Power iteration with two-sided bounds for hard-core bosons on the complete bipartite graph of 3 + 4 sites

The bonds ⟨ij⟩ are 1–4, 1–5, 1–6, 1–7, 2–4, 2–5, 2–6, 2–7, 3–4, 3–5, 3–6, 3–7. N bosons, at most one to a site, have H = Σ [V nᵢnⱼ − t(bᵢ†bⱼ + bⱼ†bᵢ)]. Enclose the lowest eigenvalue E₀ for
  (a) N = 3; t = 2; V = 1
  (b) N = 3; t = 2; V = 3
  (c) N = 3; t = 1; V = 4
  (d) N = 3; t = 1; V = 6

Bounds are rounded outwards (lower ones down, upper ones up). Percentages come from the rounded numbers as printed.

(a) No off-diagonal element is positive, so by Perron–Frobenius some ground state is nonnegative and has every symmetry. Up to the site permutations (4 5 6 7), (1 2), (1 3) and (4 5), the amplitudes (with their weights) are ψ₁ on 1110000 (1), ψ₂ on 1101000 (12), ψ₃ on 1001100 (18), ψ₄ on 0001110 (4). The weight w counts the configurations that share an amplitude. H is symmetric for the squared norm Σ wψ², and ⟨H⟩ = Σ wψ(Hψ)/Σ wψ². On the amplitudes, H acts as
  (Hψ)₁ = −24ψ₂
  (Hψ)₂ = −2ψ₁ + 2ψ₂ − 12ψ₃
  (Hψ)₃ = −8ψ₂ + 2ψ₃ − 4ψ₄
  (Hψ)₄ = −18ψ₃

For any positive ψ, E₀ lies between the least and the greatest ratio Hψ/ψ (Collatz–Wielandt), taken entry by entry. A well-chosen constant minus H amplifies the ground state. Apply 7 − H repeatedly, removing common factors. Each row gives valid bounds, rounded outwards, with the first entry that sets each, and the best are kept:
ψ | Hψ | least ratio | greatest ratio
(1, 1, 1, 1) | (−24, −12, −10, −18) | −24.0000 (ψ₁) | −10.0000 (ψ₃)
(31, 19, 17, 25) | (−456, −228, −218, −306) | −14.7097 (ψ₁) | −12.0000 (ψ₂)
(673, 361, 337, 481) | (−8664, −4668, −4138, −6066) | −12.9308 (ψ₂) | −12.2789 (ψ₃)
The last ψ has ⟨H⟩ = −62824740/4986467 ≤ −12.5990.

Hence −12.9308 ≤ E₀ ≤ −12.5990, a gap of 2.6% of the trial energy's depth below the best unsymmetrized configuration (at 0). Numerically (uncertified) E₀ ≈ −12.6044, so the lower bound has 98% of the slack.

(b) Now
  (Hψ)₁ = −24ψ₂
  (Hψ)₂ = −2ψ₁ + 6ψ₂ − 12ψ₃
  (Hψ)₃ = −8ψ₂ + 6ψ₃ − 4ψ₄
  (Hψ)₄ = −18ψ₃

Apply 10 − H repeatedly:
ψ | Hψ | least ratio | greatest ratio
(1, 1, 1, 1) | (−24, −8, −6, −18) | −24.0000 (ψ₁) | −6.0000 (ψ₃)
(17, 9, 8, 14) | (−216, −76, −80, −144) | −12.7059 (ψ₁) | −8.4444 (ψ₂)
(193, 83, 80, 142) | (−1992, −848, −752, −1440) | −10.3213 (ψ₁) | −9.4000 (ψ₃)
The last ψ has ⟨H⟩ = (−384456 − 844608 − 1082880 − 817920)/(37249 + 82668 + 115200 + 80656) ≤ −9.9117.

Hence −10.3213 ≤ E₀ ≤ −9.9117, a gap of 4.1% of the trial energy's depth below the best unsymmetrized configuration (at 0). Numerically E₀ ≈ −9.9205, so the lower bound has 98% of the slack.

(c) Now
  (Hψ)₁ = −12ψ₂
  (Hψ)₂ = −ψ₁ + 8ψ₂ − 6ψ₃
  (Hψ)₃ = −4ψ₂ + 8ψ₃ − 2ψ₄
  (Hψ)₄ = −9ψ₃

Apply 9 − H repeatedly:
ψ | Hψ | least ratio | greatest ratio
(1, 1, 1, 1) | (−12, 1, 2, −9) | −12.0000 (ψ₁) | 2.0000 (ψ₃)
(21, 8, 7, 18) | (−96, 1, −12, −63) | −4.5715 (ψ₁) | 0.1250 (ψ₂)
(285, 71, 75, 225) | (−852, −167, −134, −675) | −3.0000 (ψ₄) | −1.7866 (ψ₃)
The last ψ has ⟨H⟩ = −1173504/445467 ≤ −2.6343.

Hence −3 ≤ E₀ ≤ −2.6343, a gap of 14% of the trial energy's depth below the best unsymmetrized configuration (at 0). Numerically E₀ ≈ −2.6619, so the lower bound has 92% of the slack.

(d) Now
  (Hψ)₁ = −12ψ₂
  (Hψ)₂ = −ψ₁ + 12ψ₂ − 6ψ₃
  (Hψ)₃ = −4ψ₂ + 12ψ₃ − 2ψ₄
  (Hψ)₄ = −9ψ₃

Apply 12 − H repeatedly:
ψ | Hψ | least ratio | greatest ratio
(1, 1, 1, 1) | (−12, 5, 6, −9) | −12.0000 (ψ₁) | 6.0000 (ψ₃)
(24, 7, 6, 21) | (−84, 24, 2, −54) | −3.5000 (ψ₁) | 3.4286 (ψ₂)
(186, 30, 35, 153) | (−360, −36, −6, −315) | −2.0589 (ψ₄) | −0.1714 (ψ₃)
(864, 132, 142, 717) | (−1584, −132, −258, −1278) | −1.8334 (ψ₁) | −1.0000 (ψ₂)
The last ψ has ⟨H⟩ = −5902416/3374892 ≤ −1.7489.

Hence −1.8334 ≤ E₀ ≤ −1.7489, a gap of 4.8% of the trial energy's depth below the best unsymmetrized configuration (at 0). Numerically E₀ ≈ −1.7519, so the lower bound has 96% of the slack.